Weighted clusters for the spin-1/2 J–Q model on the bilayer martini lattice, J = (1, 1, 1, 1), Q = 1

Spins 1/2 sit on the infinite bilayer martini lattice. Its 2D cell has eight sites (A1 to A6, B1, B2), and B1(0,−1) is B1 shifted by (0,−1) cells. Each cell's 16 bonds form four symmetry classes:
class 1, J₁ = 1: A1–A2, A1–A4, A2–A4, A3–A5, A3–A6, A5–A6 (in a layer, making triangles)
class 2, J₂ = 1: A1–B1(0,−1), A2–B1(−1,0), A3–B2(−1,0), A4–B1, A5–B2, A6–B2(0,−1) (in a layer, making three-arm stars)
class 3, J₃ = 1: A1–A6, A2–A3, A4–A5 (rungs, making dimers)
class 4, J₄ = 1: B1–B2 (rungs, making dimers)
H = Σ J Sᵢ·Sⱼ − Q Σ R counts each bond once, with Q = 1 and ħ = 1. Each cell has a term R on the rings A1–A6–B2(0,−1)–B1(0,−1), A2–A3–B2(−1,0)–B1(−1,0) and A4–A5–B2–B1. On a ring 1–2–3–4, R = Π₁₂Π₃₄ + Π₁₄Π₂₃, with the singlet projector Πᵢⱼ = 1/4 − Sᵢ·Sⱼ. Bound the ground-state energy per site, e.

Bounds are rounded outwards (lower ones down, upper ones up). Unless stated otherwise, gaps and percentages come from the printed numbers.

Let c₁, c₂, c₃, c₄ be the means of ⟨S·S⟩ over each class and r that of ⟨R⟩ over the rings. Then e = 0.75 c₁ + 0.75 c₂ + 0.375 c₃ + 0.125 c₄ − 0.375 r. One bond has S·S = −3/4, 1/4 at total spin 0, 1, with levels −0.75, 0.25. R lies between 0 and 3/2. Term by term, e ≥ −2 × 0.75 − (3/8) × 1.5 = −2.0625.

Any state bounds e from above. These repeat a unit along the given cell vectors, perhaps with commuting or disjoint gates on top, so that interval arithmetic can evaluate them on the infinite lattice.
optimized unit | repeated by | e ≤
24 unentangled spins | (1,1) (1,−2) | −0.5937
one 14-site and one 10-site cluster | (1,1) (1,−2) | −0.9716
one 14-site and one 10-site cluster joined by three 4-site and two 3-site gates | (1,1) (1,−2) | −1.0064

For Anderson's cluster bound, spread one cell's total couplings, 6 for c₁, 6 for c₂, 3 for c₃, 1 for c₄ and −3 for r, over the matching terms in a cluster, to make an operator W. Averaged over its symmetry copies, ⟨W⟩ = 8e in the ground state, so e ≥ λ/8 for its lowest eigenvalue λ. The weights can be tuned, and other terms added with weights that cancel over equivalent places, since neither changes that average. These are six of 42 clusters tried with tuned weights, each the best trade-off of bound and simplicity in its size range, except V, picked as a weaker contrast:
I, A1 with its four neighbours and one further site: A1, B1(0,−1), A6, B2(0,−1), A2, A4
II, A1 with its four neighbours and three further sites: A1, B1(0,−1), A6, B2(0,−1), A2, A4, A5(0,−1), A3(1,−1)
III, A1 with its four neighbours and five further sites: A1, B1(0,−1), A6, B2(0,−1), A2, A4, A4(0,−1), A2(1,−1), A5(0,−1), A3(1,−1)
IV, a square with two of its six neighbours and six further sites: A1, A2, A3, A6, A4, A5, B1, B2, A1(0,1), A2(1,0), A3(1,0), A6(0,1)
V, a class-1 triangle with its six neighbours and three further sites: A1, A2, A4, A3, A5, A6, B1, B1(−1,0), B1(0,−1), B2, B2(−1,0), B2(0,−1)
VI, a square with its six neighbours and six further sites: A1, A2, A3, A6, A4, A5, B1, B2, B1(−1,0), B1(0,−1), B2(−1,0), B2(0,−1), A1(0,1), A2(1,0), A3(1,0), A6(0,1)

The table has certified lower bounds on e, with the number of free weights in brackets. The gap is from a row's best bound to the best trial state's energy, relative to 0.9595, that state's depth below the infinite-temperature energy −0.046875.
cluster | sites | bonds by class | equal weights | tuned weights | added pair terms | added four-site terms | gap | seconds
I | 6 | 3+2+1+1 | −1.3866 | −1.2381 (2) | −1.2381 (3) | none free | 24% | 0.1
II | 8 | 3+4+1+1 | −1.2168 | −1.0655 (3) | −1.0462 (6) | −1.0453 (11) | 4.1% | 0.2
III | 10 | 3+6+3+1 | −1.1618 | −1.0459 (6) | −1.0420 (14) | −1.0419 (100) | 3.7% | 0.8
IV | 12 | 6+6+5+1 | −1.0935 | −1.0429 (5) | −1.0409 (9) | −1.0359 (56) | 3.1% | 6
V | 12 | 6+6+3+3 | −1.2312 | none free | none free | none free | 23% | 0.1
VI | 16 | 6+10+5+3 | −1.1196 | −1.0351 (8) | −1.0319 (19) | not run | 2.7% | 26
On VI, tuned weights close 75% of the gap from −1.1196 and added pair terms 2.8%. The 10 sites of III beat the 12 of V by 0.1893.

Number the sites of IV from 1 to 12. Each row's terms share its weight evenly.
for | terms | equal weight | mean in a ground state of that W | tuned weight
c₁ | 1–2, 3–4 | 2 | −0.497 | 0.73
c₁ | 1–5, 2–5, 3–6, 4–6 | 4 | −0.081 | 5.27
c₂ | 5–7, 6–8 | 2 | −0.235 | 4.44
c₂ | 7–9, 7–10, 8–11, 8–12 | 4 | −0.253 | 1.56
c₃ | 1–4, 2–3 | 1.2 | −0.452 | 0.02
c₃ | 5–6 | 0.6 | −0.634 | 4.93
c₃ | 9–12, 10–11 | 1.2 | −0.673 | −1.95
c₄ | 7–8 | 1 | −0.550 | 1
r | 5–6–8–7 | −1 | 1.178 | −0.73
r | 9–12–8–7, 10–11–8–7 | −2 | 1.246 | −2.27
Equal weights let c₁ be −0.497 on 1–2 but −0.081 on the equivalent 1–5. Tuning gives these two terms the weights 0.37 and 1.3, and both means become −0.152 in a mixture of the tuned W's lowest states. For total Sᶻ = 0, 1, 2, 3, 4, W's lowest levels are −8.3427, −8.2231, −8.0029, −7.6023, −6.8754, and no other sector goes below the least of them. With these rounded weights, interval Cholesky factorization proves W ≥ −8.3427, so e ≥ −1.0429.

That optimum still tells apart operators that the lattice makes equivalent. Added terms equalize the sets (a) and (b) in turn, each the best of up to four tried, using two of the four further free weights.
set | added terms | mean just before its turn | weight
(a) | S·S on 5–11, 5–12, 6–9, 6–10 | −0.108 | 0.4
(a) | S·S on 9–11, 10–12 | −0.149 | −0.4
(b) | S·S on 1–3, 2–4 | 0.104 | −1.1
(b) | S·S on 1–6, 2–6, 3–5, 4–5 | 0.114 | 1.1
The ten earlier weights are now 0.1, 5.9, 3.1, 2.9, 0.3, 4.2, −1.5, 1, −1.6, −1.4. With this rounding, W ≥ −8.3297, so e ≥ −1.0413, a gain of 0.0016. With unrounded weights, the two steps bring 52% and 48% of the gain. The table's −1.0409 comes from a separate certificate, with all nine free weights tuned to seven decimals.

The best lower bound is the table's entry for VI with added pair terms, whose certificate isn't printed. So −1.0319 ≤ e ≤ −1.0064, which is 0.4127 to 0.4382 below the unentangled state's −0.5937. Diagonalizing 16 sites with periods (1,0) (1,−2) gives an uncertified −1.0148.
uncertified mean | optimum of cluster VI | best trial state | difference × coefficient in e
c₁ | −0.1350 | −0.0949 | 0.0301
c₂ | −0.2391 | −0.2132 | 0.0194
c₃ | −0.6257 | −0.6541 | −0.0107
c₄ | −0.5647 | −0.5850 | −0.0025
r | 1.1896 | 1.2185 | −0.0108
The last column adds up to 0.0255, which is cluster VI's gap.

Retuning cluster IV, without added terms, at other values of Q gives these bounds, beside some of its uncertified means:
Q | e ≥ | r
0.25 | −0.7297 | 1.03
0.5 | −0.8294 | 1.09
0.75 | −0.9343 | 1.14
1.25 | −1.1542 | 1.20
1.5 | −1.2677 | 1.22
2 | −1.4991 | 1.25
Used as a trial state at another Q, the original ground state has energy e + (−0.375 r)(Q − 1), which can't be below that row's bound. Since e ≤ −1.0064, Q = 2 gives r ≤ (−1.4991 + 1.0064)/(−0.375) ≤ 1.314 and Q = 0.25 gives r ≥ (−0.7297 + 1.0064)/0.28125 ≥ 0.983.